Quantum energy of scalar vibrations on the bilayer kagome lattice at T = 1/4

The infinite bilayer kagome lattice has sites A to F in each cell (r₁,r₂). The bonds are A–B, A–C, A–C(−1,0), A–E, A–E(0,−1), B–D, B–D(−1,0), B–F, B–F(0,−1), C–D, C–E, C–E(1,−1), D–F, D–F(1,−1), E–F and their translates, where a bare letter means cell 0. Each site has one displacement u, with mass 4 on A and 1 on B, C, D, E, F and a pinning energy (1/2)u². Bonds have energy ½κ(u − u′)², with κ = 1 on every bond. With ħ and Boltzmann's constant 1, bound W, the excess of the quantum over the classical mean energy per mode.

Bounds are rounded outwards (lower ones down, upper ones up), and the gaps between them come from the printed numbers.

W is the mean of g = T(y coth y − 1), y = 2√x, over the eigenvalues x = ω² of D, the matrix of force constants with each row divided by the mass of its site. As a sum of 2Tx/(x + ν²) over Matsubara frequencies ν, g(x) has derivatives of alternating sign. The largest absolute row sum of D is 11, so x ≤ 11, and pinning gives x ≥ 1/4.

Site A has five springs to mass 1, so Dᵢᵢ = 3/2 and (D²)ᵢᵢ = (3/2)² + 5×1/4 = 7/2.
Site B has one spring to mass 4 and four springs to mass 1, so Dᵢᵢ = 6 and (D²)ᵢᵢ = 6² + 1/4 + 4×1 = 161/4.
Each of the two sites C and E has two springs to mass 4 and three springs to mass 1, so Dᵢᵢ = 6 and (D²)ᵢᵢ = 6² + 2×1/4 + 3×1 = 79/2.
Each of the two sites D and F has five springs to mass 1, so Dᵢᵢ = 6 and (D²)ᵢᵢ = 6² + 5×1 = 41.

For k = 0, 1, …, the moments mₖ = ⟨xᵏ⟩ begin 1, 21/4, 273/8, 971/4, 58085/32, 898011/64, 7111237/64, 229409061/256. The means of (11 − x)xᵏ begin 23/4, 189/8, 1061/8, 27363/32, 379859/64, 691721/16. Those of (x − 1/4)xᵏ begin 5, 525/16, 7495/32, 56143/32, 1737937/128, 27546937/256, and with both factors 355/16, 4055/32, 13151/16, 732355/128.

A Gauss, Radau or Lobatto rule replaces the spectrum by a few weighted nodes with the same moments up to order K, fixing none, one or both ends of x's range as nodes. The others are the roots of a polynomial that is orthogonal under the weight which vanishes at those ends. The rule integrates a Hermite interpolant of g, whose remainder has one sign, so rules with a node at 1/4 give lower bounds and the others upper bounds.
K = 1: Lobatto gives (23/43) g(1/4) + (20/43) g(11) ≈ 0.0419 + 0.6550, so W ≥ 0.696.
   Gauss gives g(21/4), so W ≤ 0.896.
K = 2: Radau gives (21/101) g(1/4) + (80/101) g(105/16) ≈ 0.0163 + 0.8166, so W ≥ 0.832.
   Radau gives (529/634) g(189/46) + (105/634) g(11) ≈ 0.638 + 0.233, so W ≤ 0.871.
K = 3: Lobatto gives 0.15696 g(1/4) + 0.76818 g(811/142) + 0.074861 g(11) ≈ 0.012 + 0.726 + 0.105, so W ≥ 0.843.
   Gauss, from the roots of 84x² − 814x + 1407, gives 0.4220 g(2.252) + 0.5780 g(7.439) ≈ 0.213 + 0.644, so W ≤ 0.857.
K = 4: Radau, from the roots of 19340x² − 222626x + 555025, gives 0.09233 g(1/4) + 0.4532 g(3.651) + 0.4545 g(7.860) ≈ 0.0072 + 0.3201 + 0.5235, so W ≥ 0.8508.
   Radau, from the roots of 52340x² − 456582x + 668723, gives 0.3465 g(1.862) + 0.62435 g(6.8613) + 0.02918 g(11) ≈ 0.1518 + 0.6617 + 0.0411, so W ≤ 0.8546.
K = 5: Lobatto, from the roots of x² − 10.4591x + 22.6897, gives 0.07388 g(1/4) + 0.38526 g(3.0712) + 0.5263 g(7.388) + 0.01454 g(11) ≈ 0.00578 + 0.24188 + 0.58372 + 0.02048, so W ≥ 0.8518.
   Gauss, from the roots of 231080x³ − 3412120x² + 14025176x − 13288249, gives 0.2386 g(1.351) + 0.4385 g(5.153) + 0.3229 g(8.263) ≈ 0.0817 + 0.3882 + 0.3834, so W ≤ 0.8533.

Gaps are relative to the last row's midpoint, W ≈ 0.853, and some odd K are skipped.
K | W ≥ | W ≤ | gap/W
6 | 0.85275 | 0.85312 | 0.043%
7 | 0.85286 | 0.85301 | 0.018%
8 | 0.852961 | 0.852994 | 0.0039%
10 | 0.8529796 | 0.8529828 | 0.00038%
12 | 0.85298114 | 0.85298152 | 4.5×10⁻⁵%
These rules and 20 exact moments took 0.2 s. The Wigner–Kirkwood series begins 7/4 − 91/30 + 7768/945 − 23234/945 ≈ −17.65, with growing terms. At K = 8, knowing only x ≤ 22 gives W ≤ 0.852999, and having no ceiling W ≤ 0.853005, which multiply the gap by 1.2 and 1.3. A floor of 0 in place of 1/4 gives W ≥ 0.852956, which multiplies it by 1.2.

Taking diagonal elements on C alone, with moments 1, 6, 79/2, 1103/4, 16123/8, 244619/16, …, bounds its kinetic energy per coordinate: 0.603218322 ≤ ⟨p²/2m⟩ ≤ 0.603218405, where classically it is 1/8.